The first gap of a non-separable two-dimensional optical lattice, without searching the zone

An atom in the infinite continuum has H = −(∂x² + 2∂y²) + V, of period 2π in each coordinate, with

V = −0.5 C₁ − 0.4 C₂ + 0.2 C₃ − 0.2 C₄
C₁ = cos x
C₂ = cos y
C₃ = cos 2x
C₄ = cos x cos y

All quantities are dimensionless, and Eₙ(k) is the nth Bloch level. Bound Δ = min E₂(k) − max E₁(k).

Bounds are rounded outwards (lower ones down, upper ones up). Percentages and bounds on Δ come from the printed numbers.

First compare with separable potentials. For factors in [−1, 1], a product falls short of 1 by at most the sum of their shortfalls, and is at most the mean of their squares. Both bounds are exact at the origin:

−1 + cos x + cos y ≤ C₄ ≤ 1/2 + (1/4) cos 2x + (1/4) cos 2y
V ≥ V₋ = −0.1 − 0.5 cos x + 0.15 cos 2x − 0.4 cos y − 0.05 cos 2y
V ≤ V₊ = 0.2 − 0.7 cos x + 0.2 cos 2x − 0.6 cos y

Their bands are sums of one-dimensional bands, whose edges are periodic or antiperiodic levels. Leaving out the constants:

axis | V₋: band 1 starts above | V₋: band 2 starts above | V₊: band 1 ends below
x | −0.107 | 0.441 | −0.126
y | −0.041 | 0.691 | 0.180

So E₁ ≤ 0.2 − 0.126 + 0.18 = 0.254 and, exciting along x, E₂ ≥ −0.1 + 0.441 − 0.041 = 0.3. That proves Δ ≥ 0.046.

Next put walls at x, y = ±π. Every Bloch state is allowed by free (Neumann) walls, and every state within hard (Dirichlet) walls obeys any Bloch condition. So at all k, E₂ is at least the second free level N₂, and E₁ at most the first hard level D₁. The box's states separate by parity. Term by term V ≥ −(0.5×1 + 0.4×1 + 0.2×1 + 0.2×1) = −1.3, and subdividing the cell proves V ≥ v = −0.907.

The factor cosⁿ(x/2) vanishes on the walls, and has ⟨−∂x²⟩ = n²/(8n − 4) and ⟨cos hx⟩ = n!²/[(n − h)!(n + h)!]. The product with n = 1 and 1 has kinetic energy 1/4 + 1/2, and ⟨C₁⟩ = 1/2, ⟨C₂⟩ = 1/2, ⟨C₃⟩ = 0 and ⟨C₄⟩ = 1/4. So D₁ ≤ 0.250, which with the bound from V₋ gives Δ ≥ 0.05.

N₂ is the least of the second all-even free level and the other parities' lowest ones. To see how one is bounded, take the lowest that is odd only in x.

function | kinetic energy t | mean square
f₁ = sin(x/2) | 0.25 | 1/2
f₂ = sin(3x/2) | 2.25 | 1/2
f₃ = sin(x/2) cos y | 2.25 | 1/4
f₄ = sin(3x/2) cos y | 4.25 | 1/4
f₅ = sin(5x/2) | 6.25 | 1/2
f₆ = sin(5x/2) cos y | 8.25 | 1/4
f₇ = sin(7x/2) | 12.25 | 1/2

C₁f₁ = −(1/2) f₁ + (1/2) f₂
C₂f₁ = f₃
C₃f₁ = −(1/2) f₂ + (1/2) f₅
C₄f₁ = −(1/2) f₃ + (1/2) f₄
Vf₁ = 0.25 f₁ − 0.35 f₂ − 0.3 f₃ − 0.1 f₄ + 0.1 f₅
C₁f₂ = (1/2) f₁ + (1/2) f₅
C₂f₂ = f₄
C₃f₂ = −(1/2) f₁ + (1/2) f₇
C₄f₂ = (1/2) f₃ + (1/2) f₆
Vf₂ = −0.35 f₁ − 0.1 f₃ − 0.4 f₄ − 0.25 f₅ − 0.1 f₆ + 0.1 f₇

Orthogonal to f₁ and f₂, H ≥ t + v ≥ 2.25 − 0.907 = 1.343. So E = 0.37 is a lower bound if the Schur complement of H − E on f₁ and f₂ is nonnegative. Each other function lowers that by at most the product of its couplings over t + v − E, which leaves 1/2 × [[a, b], [b, c]], with
a = 0.13 − 0.045/0.973 − 0.005/2.973 − 0.01/4.973 ≥ 0.08
c = 1.88 − 0.005/0.973 − 0.08/2.973 − 0.0625/4.973 − 0.005/6.973 − 0.01/10.973 ≥ 1.833
|b| = |−0.35 − 0.015/0.973 − 0.02/2.973 + 0.025/4.973| ≤ 0.368
As a > 0 and ac ≥ b², this level is at least 0.37. That is above the 0.3 from V₋.

In large bases of sines and cosines, Ritz's method and a Schur complement, with V ≥ −0.907 on the omitted functions, give:

walls | first function | its energy | lowest level | second level
free | 1 | 0 | [−0.163, −0.162] | [1.137, 1.138]
free | sin(y/2) | 0.7 | [0.614, 0.615] | –
free | sin(x/2) | 0.5 | [0.40183, 0.40184] | –
free | sin(x/2) sin(y/2) | 1.15 | [1.092, 1.093] | –
hard | cos(x/2) cos(y/2) | 0.25 | [0.21598, 0.21599] | –

So N₂ ≥ 0.40183, from the sin(x/2) level, D₁ ≤ 0.21599, and Δ ≥ 0.18584. Conversely, E₂ ≤ 0.40184 at k = (1/2, 0) and E₁ ≥ 0.21598 at (1/2, 1/2), so Δ ≤ 0.18586. Reflected in the walls, a box's states are Bloch states, and here the walls lose nothing within the precision. Smaller bases, with at least one function for each level, fall short of that upper bound on Δ as follows.

kinetic energy up to | free functions | N₂ ≥ | D₁ ≤ | Δ ≥ | relative shortfall | time
1 | 5 | 0.33 | 0.26 | 0.07 | 62% | 25 ms
2.5 | 9 | 0.399 | 0.251 | 0.148 | 20% | 37 ms
5 | 16 | 0.4017 | 0.2178 | 0.1839 | 1.1% | 17 ms
10 | 28 | 0.40182 | 0.21603 | 0.18579 | 0.038% | 22 ms
20 | 51 | 0.40183 | 0.21599 | 0.18584 | 0.011% | 19 ms

Moving one pair of walls to 0 and 2π gives N₂ ≥ −0.076 and D₁ ≤ 0.753 for x; N₂ ≥ 0.14 and D₁ ≤ 0.727 for y. Each of these fails to separate the bands.